The second D level of three bosons on a centre of charge 5, from its neighbours in Z

Three identical spinless bosons of unit mass and charge −1 move around a fixed charge Z = 5. In the continuum and in atomic units, H = Σᵢ(pᵢ²/2 − 5/rᵢ) + Σᵢ<ⱼ 1/rᵢⱼ. The sector D has L = 2 and even parity, with multiplets at E₁ ≤ E₂ ≤ …. Separate calculations give lower bounds on Y = E₁ + E₂ for two other values of the attracting charge Z, and for each two orthonormal trial states whose sums have kinetic energy at most T, ⟨Σ1/rᵢ⟩ at least A and repulsion at most B:
Z | Y ≥ | T | A | B
4 | −27.66080 | 27.65858 | 15.09836 | 5.07632
6 | −66.20286 | 66.20170 | 23.44486 | 8.26576
For Z = 5 it's also known that −22.54154 ≤ E₁ ≤ −22.52467.
What do these prove about E₂ at Z = 5, with no new integrals?

Bounds are rounded outwards (lower ones down, upper ones up), with square roots rounded up and Y/Z² down. Gaps come from the printed bounds.

E₂ isn't a minimum over states, but by Ky Fan's principle Y is a minimum over orthonormal pairs (in one component of each multiplet), so each row gives an upper bound T − 5A + B. Shrinking all lengths by s makes that s²T − s(5A − B), whose least value is −(5A − B)²/(4T).
From Z = 4: 5A − B = 70.41548, so Y ≤ −42.75690 as it stands, and Y ≤ −44.81737 at s ≈ 1.2729.
From Z = 6: 5A − B = 108.95854, so Y ≤ −42.75684 as it stands, and Y ≤ −44.83254 at s ≈ 0.8229.

Without repulsion the sector begins with 1s²3d at −26.38889; 1s²4d at −25.78125, so Y ≥ −(601/288)Z² ≥ −52.17014. Gaps below are measured from −44.83254, relative to the 7.33760 between these two.

1. In lengths 1/Z, H/Z² has a unit attracting charge and a positive repulsion of strength 1/Z. So Y/Z² can only rise as Z falls, and Y ≥ (5/6)² × (−66.20286) ≥ −45.97421, a gap of 16%.
2. A minimum of linear functions of Z is concave, and lies above its chords. As 5 = (1/2)·4 + (1/2)·6, Y ≥ (1/2)(−27.66080) + (1/2)(−66.20286) ≥ −46.93183, a gap of 29%. Even −(601/288)Z² alone would lose (601/288) × 1 × 1 = 2.09 to this chord, against the 2.10 lost here.
3. Likewise Y/Z² is concave in 1/Z. As 1/5 = (2/5)/4 + (3/5)/6, Y ≥ 25[(2/5)(−1.72880000) + (3/5)(−1.83896834)] ≥ −44.87253, a gap of 0.55%.
4. By the dilation above, √(−Y) is a maximum of the linear functions (ZA − B)/(2√T), so it's convex in Z. Then √(−Y) ≤ (1/2) × 5.2593536 + (1/2) × 8.1365140, and Y ≥ −44.86232, a gap of 0.41%.
5. Its slope never exceeds the limit √(601/288), so Z = 4 alone gives √(−Y) ≤ 5.2593536 + 1 × 1.4445780, and Y ≥ −44.94270, a gap of 1.5%.

Thus −44.86232 ≤ Y ≤ −44.83254, by step 4. Subtracting the opposite bounds on E₁ gives −22.33765 ≤ E₂ ≤ −22.29100, and E₂ − E₁ ≥ 0.18702. Uncertified, an interpolation of separate variational energies at Z = 4, 6, 10 and 18 gives Y ≈ −44.84352, and step 4 with those energies as inputs gives −44.86043. So of the gap of 0.02978, about 0.01098 is in the borrowed trial states, 0.01691 in the chord and 0.00189 in the given lower bounds.